Ising model on the square-octagon lattice, with J₁, J₂, J₃, J₄, J₅ and h

The infinite square-octagon lattice consists of the integer points (x, y) with exactly one coordinate divisible by 3, with metric R² = x² + y². Each site has a spin σ = ±1, and H = Σ J σᵢσⱼ − Σ h σᵢ, counting each pair once, with couplings labelled by symmetry class.

class | R² | example | pairs per site
1 | 1 | (1,0) to (2,0) | 1/2
2 | 2 | (1,0) to (0,1) | 1
3 | 4 | (−1,0) to (1,0) | 1/2
4 | 5 | (2,0) to (0,1) | 2
5 | 8 | (2,0) to (0,2) | 1

Bound the ground-state energy per site, E₀, for (J₁, J₂, J₃, J₄, J₅, h) = (8, 2, −3, 2, −2, 13), (5, 5, 5, 1, −1, 18) and (20, −5, 6, −3, 3, 13).

With spatial averages M = ⟨σ⟩ and C = ⟨σᵢσⱼ⟩, the energy per site is E = (1/2)J₁C₁ + J₂C₂ + (1/2)J₃C₃ + 2J₄C₄ + J₅C₅ − hM. An inequality that holds in every state of a small cluster can be averaged over all the cluster's symmetry images. That makes it a linear constraint on these moments in any configuration, periodic or not. Below, a, b, c, … are the values on a cluster's sites, in order, and brackets give the classes of their pairs. Each step adds a constraint that the last optimum violates, and minimizes E again. The steps were picked from a wider search, with the final certificate known.

For (8, 2, −3, 2, −2, 13), E = −13M + 4C₁ + 2C₂ − (3/2)C₃ + 4C₄ − 2C₅. Term by term, E ≥ −53/2 at the moments (M, C₁, C₂, C₃, C₄, C₅) = (1, −1, −1, 1, −1, 1).
On the pair a (2,0), b (0,1) [in class 4], L₁ = ⟨(1−a)(1−b)⟩ = 1 − 2M + C₄ ≥ 0. It was −2 at the last optimum; now linear programming gives E ≥ −37/2 at (1, −1, −1, 1, 1, 1).
On (1,0), (2,0) [in class 1], L₂ = ⟨(1−a)(1−b)⟩ = 1 − 2M + C₁ ≥ 0. It was −2; now E ≥ −27/2 at (0, −1, −1, 1, −1, 1).
On the triangle a (1,0), b (2,0), c (0,1) [ab in class 1; ac in 2; bc in 4], ⟨(a+b+c)²⟩ = 3 + 2C₁ + 2C₂ + 2C₄ ≥ 1, as the sum is odd, so L₃ = 1 + C₁ + C₂ + C₄ ≥ 0. It was −2; now E ≥ −12 at (1/2, 0, −1, 1, 0, 1).
On (1,0), (0,1) [in class 2], L₄ = ⟨(1−a)(1−b)⟩ = 1 − 2M + C₂ ≥ 0. It was −1; now E ≥ −67/6 at (1/3, −1/3, −1/3, 1, −1/3, 1).
On a (1,0), b (0,1), c (3,1), d (0,2), e (3,2) [bd, ce in 1; ab in 2; ac, ad in 4; ae in 5; bc, de in a further class 6′, with R² = 9; be, cd in a further class 7, with R² = 10], ⟨(2a+b+c+d−e−1)²⟩ = 9 − 8M + 4C₂ + 8C₄ − 4C₅ ≥ 1, so L₅ = 2 − 2M + C₂ + 2C₄ − C₅ ≥ 0. It was −2/3; now E ≥ −10 at (1/2, 0, 0, 1, 0, 1).
The certificate is E + 10 = (1/2)L₁ + 4L₂ + (1/4)L₄ + (7/4)L₅ + (3/2)(1 − C₃) + (1/4)(1 − C₅), in which no term is negative. From above, a search of periodic cells suggests σ = −1 only at (0,−1), (0,1), (2,3), (4,3), with periods (6,0), (0,6) (16-site cell). Per cell 4 of 8, 8 of 16, 0 of 8, 16 of 32 and 0 of 16 pairs are antiparallel, which matches the optimum, so E₀ = −10.
Relative to the ordering energy (a uniformly random configuration’s energy minus this one’s), 10, the gap went 165%, 85%, 35%, 20%, 12%, 0, and dropping one constraint reopens it to 5.0% (L₁), 45% (L₂), 5.0% (L₄) or 12% (L₅). For general couplings the multipliers are (h − J₁ − 2J₂)/2 on L₁, J₁/2 on L₂, (2J₂ + h − J₁ − 4J₄)/4 on L₄, (J₁ + 2J₂ + 4J₄ − h)/4 on L₅, −J₃/2 on (1 − C₃) and (h − J₁ − 2J₂ − 4J₄ − 4J₅)/4 on (1 − C₅). Varying J₅ alone, the proof holds for J₅ ≤ −7/4.

For (5, 5, 5, 1, −1, 18), E = −18M + (5/2)C₁ + 5C₂ + (5/2)C₃ + 2C₄ − C₅. With L₁ to L₅, E ≥ −25/2 at (1/2, 0, 0, −1, 0, 1).
On (−1,0), (1,0) [in class 3], L₆ = ⟨(1−a)(1−b)⟩ = 1 − 2M + C₃ ≥ 0. It was −1; now E ≥ −21/2 at (1/4, −1/2, −1/2, −1/2, 0, 1).
On the square a (0,−1), b (−1,0), c (1,0), d (0,1) [ab, ac, bd, cd in 2; ad, bc in 3], ⟨(a+b+c+d−1)²⟩ = 5 − 8M + 8C₂ + 4C₃ ≥ 1, so L₇ = 1 − 2M + 2C₂ + C₃ ≥ 0. It was −1; now E ≥ −10 at (1/2, 0, 0, 0, 0, 1).
On a (0,−1), b (−1,0), c (1,0), d (2,0), e (0,1), f (0,2) [cd, ef in 1; ab, ac, be, ce in 2; ae, bc in 3; ad, bf, cf, de in 4; df in 5; af, bd in a further class 6, with R² = 9], ⟨(a+2b+c−d+e+2f−3)²⟩ = 21 − 36M + 2C₁ + 12C₂ + 6C₃ + 8C₄ − 4C₅ ≥ 1, so L₈ = 10 − 18M + C₁ + 6C₂ + 3C₃ + 4C₄ − 2C₅ ≥ 0. It was −1; now E ≥ −19/2 at (1/2, 0, 0, 0, 0, 1/2).
On (−2,0), (1,0), (0,2) [bc in 4; ac in 5; ab in 6], (b+c−a)² ≥ 1 gives 1 + C₄ − C₅ − C₆ ≥ 0. On a (0,−1), b (−1,0), c (1,0), d (2,0), e (0,1) [cd in 1; ab, ac, be, ce in 2; ae, bc in 3; ad, de in 4; bd in 6], ⟨(a+b+c+d+e−2)²⟩ = 9 − 20M + 2C₁ + 8C₂ + 4C₃ + 4C₄ + 2C₆ ≥ 1, so 4 − 10M + C₁ + 4C₂ + 2C₃ + 2C₄ + C₆ ≥ 0. Adding these two cancels C₆ and leaves L₉ = 5 − 10M + C₁ + 4C₂ + 2C₃ + 3C₄ − C₅ ≥ 0. It was −1/2; now E ≥ −47/5 at (3/5, 1/5, 1/5, 1/5, 1/5, 1).
The certificate is E + 47/5 = (1/5)L₁ + (19/10)L₂ + (13/5)L₄ + (13/10)L₆ + (3/5)L₉ + (2/5)(1 − C₅). Take σ = −1 only at (4,0), (0,1), (2,3), (0,5), with periods (6,−3), (3,6) (20-site cell). Per cell 4 of 10, 8 of 20, 4 of 10, 16 of 40 and 0 of 20 pairs are antiparallel, which matches the optimum, so E₀ = −47/5.
Relative to the ordering energy, 47/5, the gap went 33%, 12%, 6.4%, 1.1%, 0, and dropping one constraint reopens it to 30% (L₂), 17% (L₄), 17% (L₆) or 1.1% (L₉). Dropping just L₁ costs nothing. The simpler choice of σ = −1 only where x ≡ 1 mod 3 (4-site cell) has moments (1/2, 0, 0, 0, 0, 0), so the certificate's nonzero term is 1 − C₅ = 1, and it lies (2/5)·1 = 2/5 above the lower bound.

For (20, −5, 6, −3, 3, 13), E = −13M + 10C₁ − 5C₂ + 3C₃ − 6C₄ + 3C₅. With L₁ to L₉, E ≥ −27 at (0, −1, 1, −1, 1, −1).
On the sites of L₃, (a+b−c)² ≥ 1 gives L₁₀ = 1 + C₁ − C₂ − C₄ ≥ 0. It was −2; now E ≥ −16 at (0, −1, 0, −1, 0, −1).
On (1,0), (2,0), (0,2) [ab in 1; ac in 4; bc in 5], (a+b+c)² ≥ 1 gives L₁₁ = 1 + C₁ + C₄ + C₅ ≥ 0. It was −1; now E ≥ −63/4 at (1/4, −1/2, 0, −1/2, 1/2, −1).
On (2,0), (0,2) [in class 5], L₁₂ = ⟨(1−a)(1−b)⟩ = 1 − 2M + C₅ ≥ 0. It was −1/2; now E ≥ −89/6 at (1/6, −2/3, 0, −2/3, 1/3, −2/3).
On (−1,0), (1,0), (0,2) [ab in 3; ac, bc in 4], (a+b−c)² ≥ 1 gives L₁₃ = 1 + C₃ − 2C₄ ≥ 0. It was −1/3; now E ≥ −72/5 at (1/5, −3/5, 1/5, −3/5, 1/5, −3/5).
On a (0,−1), b (−2,0), c (−1,0), d (1,0), e (2,0), f (0,1), g (0,2), add these lines, whose means follow the arrows:
  a − (b + c + d + e + g) → −4M
  bc + de + fg → 3C₁
  −(cf + df) − 2(ac + ad) → −6C₂
  2cd + af → 3C₃
  −(ab + ae + cg + dg) → −4C₄
  bg + eg → 2C₅
Over 2⁷ states the least sum is −6, so L₁₄ = 6 − 4M + 3C₁ − 6C₂ + 3C₃ − 4C₄ + 2C₅ ≥ 0. It was −8/5; now E ≥ −260/19 at (3/19, −13/19, −1/19, −5/19, 7/19, −13/19).
On a (0,−2), b (−2,0), c (−1,0), d (1,0), e (2,0), f (0,1), g (0,2), add:
  −2(a + b + e + g) → −8M
  3(bc + de) + 2fg → 8C₁
  −2(cf + df) → −4C₂
  4cd → 4C₃
  −2(bf + cg + dg + ef) → −8C₄
  2(ab + ae) → 4C₅
  bd + ce − 2af → 0, in class 6
Over 2⁷ states the least sum is −12, so L₁₅ = 3 − 2M + 2C₁ − C₂ + C₃ − 2C₄ + C₅ ≥ 0. It was −6/19; now E ≥ −209/16 at (3/16, −5/8, 1/8, −1/8, 1/4, −5/8).
On a (0,−2), b (0,−1), c (−2,0), d (−1,0), e (1,0), f (2,0), g (0,1), k (0,2), add:
  −(a + c + f + k) → −4M
  ab + cd + ef + gk → 4C₁
  −(bd + be + dg + eg) → −4C₂
  bg + de → 2C₃
  ac + af + ck + fk → 4C₅
Over 2⁸ states the least sum is −6, so L₁₆ = 3 − 2M + 2C₁ − 2C₂ + C₃ + 2C₅ ≥ 0. It was −1/4; now E ≥ −13 at (2/9, −5/9, 1/9, −1/9, 1/3, −5/9).
The certificate is E + 13 = (15/4)L₂ + L₁₀ + (1/4)L₁₄ + 2L₁₅ + (1/4)L₁₆. Take σ = −1 only where x + y ≡ 2 mod 3 (4-site cell). Per cell 2 of 2, 2 of 4, 2 of 2, 4 of 8 and 2 of 4 pairs are antiparallel, and the moments are (0, −1, 0, −1, 0, 0), so E₀ = −13.
Relative to the ordering energy, 13, the gap went 108%, 23%, 21%, 14%, 11%, 5.3%, 0.48%, 0, and dropping one constraint reopens it to 22% (L₂), 7.7% (L₁₀), 2.6% (L₁₄), 3.3% (L₁₅) or 0.48% (L₁₆).

The searches whose results were kept took 1 s.